56 electrons in a two-dimensional parabolic dot

N = 56 electrons have H = Σ½(pᵢ² + rᵢ²) + ΣV(rᵢⱼ) on ℝ², in oscillator units, with V = 1/r for each of 1540 pair distances r. The ratio of the oscillator length to the effective Bohr radius is thus 1. E is the ground-state energy.

Bounds are rounded outwards (lower ones down, upper ones up), and the constants in the tangent bound in the safe direction. Gaps come from the printed numbers.

Filling shells gives 2 × 1 + 4 × 2 + 6 × 3 + 8 × 4 + 10 × 5 + 12 × 6 + 14 × 7 = 280 for V = 0, of which 279 is internal. Keeping fractions x of the internal kinetic energy and y of the trap leaves 279√(xy).

Tangent: convexity in r² gives 1/r ≥ 3/(2 × 4.3) − r²/(2 × 4.3³). Over 1540 pairs that uses 56 × 1/4.3³ ≤ 0.70435 of the trap, so E ≥ 1 + 279√0.29565 + 2310/4.3, at least 689.91.

Pairs: give them 0.1 of the kinetic energy and 0.74 of the trap, as 0.2p²/56 + 0.74r²/112 + 1/r each. Its levels are certified to be at least 0.3630 if even and 0.3632 if odd, and the Young diagram [2²⁸] allows the most even pairs, (1540 − 728)/2 = 406. So E ≥ 1 + 279√(0.9 × 0.26) + 406 × 0.3630 + 1134 × 0.3632 ≥ 695.20. Giving them everything, as Hall and Post do, yields 654.94.

Onsager: centre a countercharge 56 on the centre of mass, ρ = 0, with surface density ∝ √(5.55² − ρ²). In the plane its potential is at least 42π(1 − ρ²/61.605)/5.55, and its self-energy is 940.8π/5.55. Spreading each electron on a sphere of radius 5.55/√168 costs at most √168/5.55. As field energy is positive, ΣV + 0.77183 × ½Σρᵢ² ≥ 1 × (798.814 − 130.783) up to rounding, so E ≥ 1 + 279√0.22817 + 668.031, at least 802.30.

From above, take the closed-shell determinant at internal frequency Ω. By relative quanta q, with 1/r in units of √(πΩ/2):
q | pairs | ⟨1/r⟩ | product
0 | 69643/1024 | 1 | 68.011
1 | 72933/256 | 1/2 | 142.447
2 | 54915/512 | 1/2 | 53.628
3 | 81417/256 | 3/8 | 119.263
4 | 101045/1024 | 3/8 | 37.004
5 | 32949/128 | 5/16 | 80.442
6 | 18277/256 | 5/16 | 22.311
7 | 21357/128 | 35/128 | 45.623
8 | 42021/1024 | 35/128 | 11.221
9 | 21105/256 | 63/256 | 20.288
10 | 8547/512 | 63/256 | 4.108
11 | 6237/256 | 231/1024 | 5.496
12 | 3003/1024 | 231/1024 | 0.662
The sum is 610.504, so the energy is 1 + 139.5(Ω + 1/Ω) + 765.153√Ω, and Ω = 0.44 gives E ≤ 886.98.

Relative to the shift 886.98 − 280, the gaps are 32% for the tangent, 32% for pairs and 14% for Onsager, so 802.30 ≤ E ≤ 886.98.

For other N:
N | free | tangent point | tangent bound | radius | Onsager | Ω | upper
28 | 100 | 3.5 | 221.31 | 4.55 | 242.38 | 0.49 | 278.61
55 | 273 | 4.3 | 670.03 | 5.55 | 778.03 | 0.44 | 860.97
57 | 288 | 4.35 | 710.49 | 5.6 | 827.30 | 0.44 | 913.91
112 | 792 | 5.3 | 2153.92 | 6.85 | 2624.78 | 0.4 | 2820.96